Solvable potentials from below for a cosh-type well on the line

(a) A particle on the line has H = −d²/dx² + V with V = (1/4) cosh²x − 6 sech²x + sech⁴x (ħ²/2m = 1). E₀ < E₁ < … are its levels among even states. Bound the first levels from below, each by its own solvable potential, and enclose the spacing E₁ − E₀.
(b) As in (a), with V = (1/4) cosh²x − 16 sech²x + sech⁴x.

Bounds are rounded outwards (lower ones down, upper ones up). Percentages and bounds on E₁ − E₀ come from the rounded numbers as printed.

(a) Put y = sech²x ∈ (0, 1], so that y′ = −2y tanh x, tanh²x = 1 − y and V = 1/(4y) − 6y + y².

By the min–max principle, V ≥ V₀ + C everywhere puts each level at least C above the matching level of V₀. The best V₀ can differ for each n.

Level n = 0. The Pöschl–Teller potential V₀ = −77y/16 has levels eₙ = −(7/4 − 2n)² for n < 7/8, and a continuum from 0. Since
  y(V − V₀) = 1/4 − 19y²/16 + y³ = (y − 4/5)²(29/80 + y) + (1/20)(y − 3/5)² ≥ 0
min–max gives E₀ ≥ −49/16.

Level n = 1. The Pöschl–Teller potential V₀ = −12y has levels eₙ = −(3 − 2n)² for n < 3/2, and a continuum from 0. Since
  y(V − V₀ − 123/50) = 1/4 − 123y/50 + 6y² + y³ = (y − 1/5)²(25/4 + y) + 3y²/20 ≥ 0
min–max gives E₁ ≥ −1 + 123/50 = 73/50.

Level n = 2. The Pöschl–Teller potential V₀ = −30y has levels eₙ = −(5 − 2n)² for n < 5/2, and a continuum from 0. Since
  y(V − V₀ − 29/6) = 1/4 − 29y/6 + 24y² + y³ = (841/36)(y − 3/29)² + 23y²/36 + y³ ≥ 0
min–max gives E₂ ≥ −1 + 29/6 = 23/6.

Upper bounds. The eigenvalues of H on any two-dimensional subspace, its Ritz values, lie above E₀ and E₁ in turn. Take φ = (sech x)^(3/2) and the orthogonal χ = (y − 3/4)φ. Matrix elements are taken as (g, Hh) = ∫(g′h′ + Vgh). Averaging over the normalized φ², ⟨yⁿ⁺¹⟩/⟨yⁿ⟩ = (2n + 3)/(2(n + 2)), so ⟨1/y⟩ = 2, ⟨y⟩ = 3/4, ⟨y²⟩ = 5/8, ⟨y³⟩ = 35/64 and ⟨y⁴⟩ = 63/128. Then
  (φ, Hφ) = ⟨1/(4y) + 9/4 − 33y/4 + y²⟩ = 1/2 + 9/4 − 99/16 + 5/8 = −45/16
  (φ, Hχ) = ⟨−3/(16y) − 23/16 + 183y/16 − 12y² + y³⟩ = −3/8 − 23/16 + 549/64 − 15/2 + 35/64 = −3/16
  (χ, Hχ) = ⟨9/(64y) + 57/64 − 785y/64 + 475y²/16 − 79y³/4 + y⁴⟩ = 9/32 + 57/64 − 2355/256 + 2375/128 − 2765/256 + 63/128 = 7/32
  ‖χ‖² = ⟨9/16 − 3y/2 + y²⟩ = 9/16 − 9/8 + 5/8 = 1/16
The Ritz values solve (E + 45/16)(E − 7/2) = 9/16, so E₀ ≤ 11/32 − √((101/32)² + 9/16) < −2.90 and E₁ ≤ 11/32 + √((101/32)² + 9/16) < 3.59.

So −3.07 ≤ E₀ ≤ −2.90 and 1.46 ≤ E₁ ≤ 3.59, which gives 4.36 ≤ E₁ − E₀ ≤ 6.66. Numerically (not certified) the levels are −2.950, 2.845 and 8.557, so the lower bounds −3.07, 1.46 and 3.83 miss by 2.1%, 24% and 82% of the first spacing.

(b) Put y = sech²x ∈ (0, 1], so that y′ = −2y tanh x, tanh²x = 1 − y and V = 1/(4y) − 16y + y².

Level n = 0. The Pöschl–Teller potential V₀ = −130y/9 has levels eₙ = −(10/3 − 2n)² for n < 5/3, and a continuum from 0. Since
  y(V − V₀ + 159/500) = 1/4 + 159y/500 − 14y²/9 + y³ = (y − 9/10)²(11/45 + y) + (13/250)(1 − y) ≥ 0
min–max gives E₀ ≥ −100/9 − 159/500 = −51431/4500.

Level n = 1. The Pöschl–Teller potential V₀ = −154y/9 has levels eₙ = −(11/3 − 2n)² for n < 11/6, and a continuum from 0. Since
  y(V − V₀ − 6/5) = 1/4 − 6y/5 + 10y²/9 + y³ = y(y − 1/3)² + (16/9)(y − 3/8)² + y/45 ≥ 0
min–max gives E₁ ≥ −25/9 + 6/5 = −71/45.

Level n = 2. The Pöschl–Teller potential V₀ = −30y has levels eₙ = −(5 − 2n)² for n < 5/2, and a continuum from 0. Since
  y(V − V₀ − 11/3) = 1/4 − 11y/3 + 14y² + y³ = (121/9)(y − 3/22)² + 5y²/9 + y³ ≥ 0
min–max gives E₂ ≥ −1 + 11/3 = 8/3.

Upper bounds. Take φ = sech²x and the orthogonal χ = (y − 4/5)φ. Averaging over the normalized φ², ⟨yⁿ⁺¹⟩/⟨yⁿ⟩ = 2(n + 2)/(2n + 5), so ⟨1/y⟩ = 3/2, ⟨y⟩ = 4/5, ⟨y²⟩ = 24/35, ⟨y³⟩ = 64/105 and ⟨y⁴⟩ = 128/231. Then
  (φ, Hφ) = ⟨1/(4y) + 4 − 20y + y²⟩ = 3/8 + 4 − 16 + 24/35 = −3063/280
  (φ, Hχ) = ⟨−1/(5y) − 59/20 + 24y − 124y²/5 + y³⟩ = −3/10 − 59/20 + 96/5 − 2976/175 + 64/105 = −937/2100
  (χ, Hχ) = ⟨4/(25y) + 54/25 − 507y/20 + 1376y²/25 − 168y³/5 + y⁴⟩ = 6/25 + 54/25 − 507/25 + 33024/875 − 512/25 + 128/231 = −1853/28875
  ‖χ‖² = ⟨16/25 − 8y/5 + y²⟩ = 16/25 − 32/25 + 24/35 = 8/175
The Ritz values solve (E + 3063/280)(E + 1853/1320) = 877969/201600, so E₀ ≤ −11405/1848 − √((22027/4620)² + 877969/201600) < −11.375 and E₁ ≤ −11405/1848 + √((22027/4620)² + 877969/201600) < −0.967.

So −11.430 ≤ E₀ ≤ −11.375 and −1.578 ≤ E₁ ≤ −0.967, which gives 9.797 ≤ E₁ − E₀ ≤ 10.463. Numerically (not certified) the levels are −11.3823, −1.0752 and 5.6482, so the lower bounds −11.430, −1.578 and 2.666 miss by 0.46%, 4.9% and 29% of the first spacing.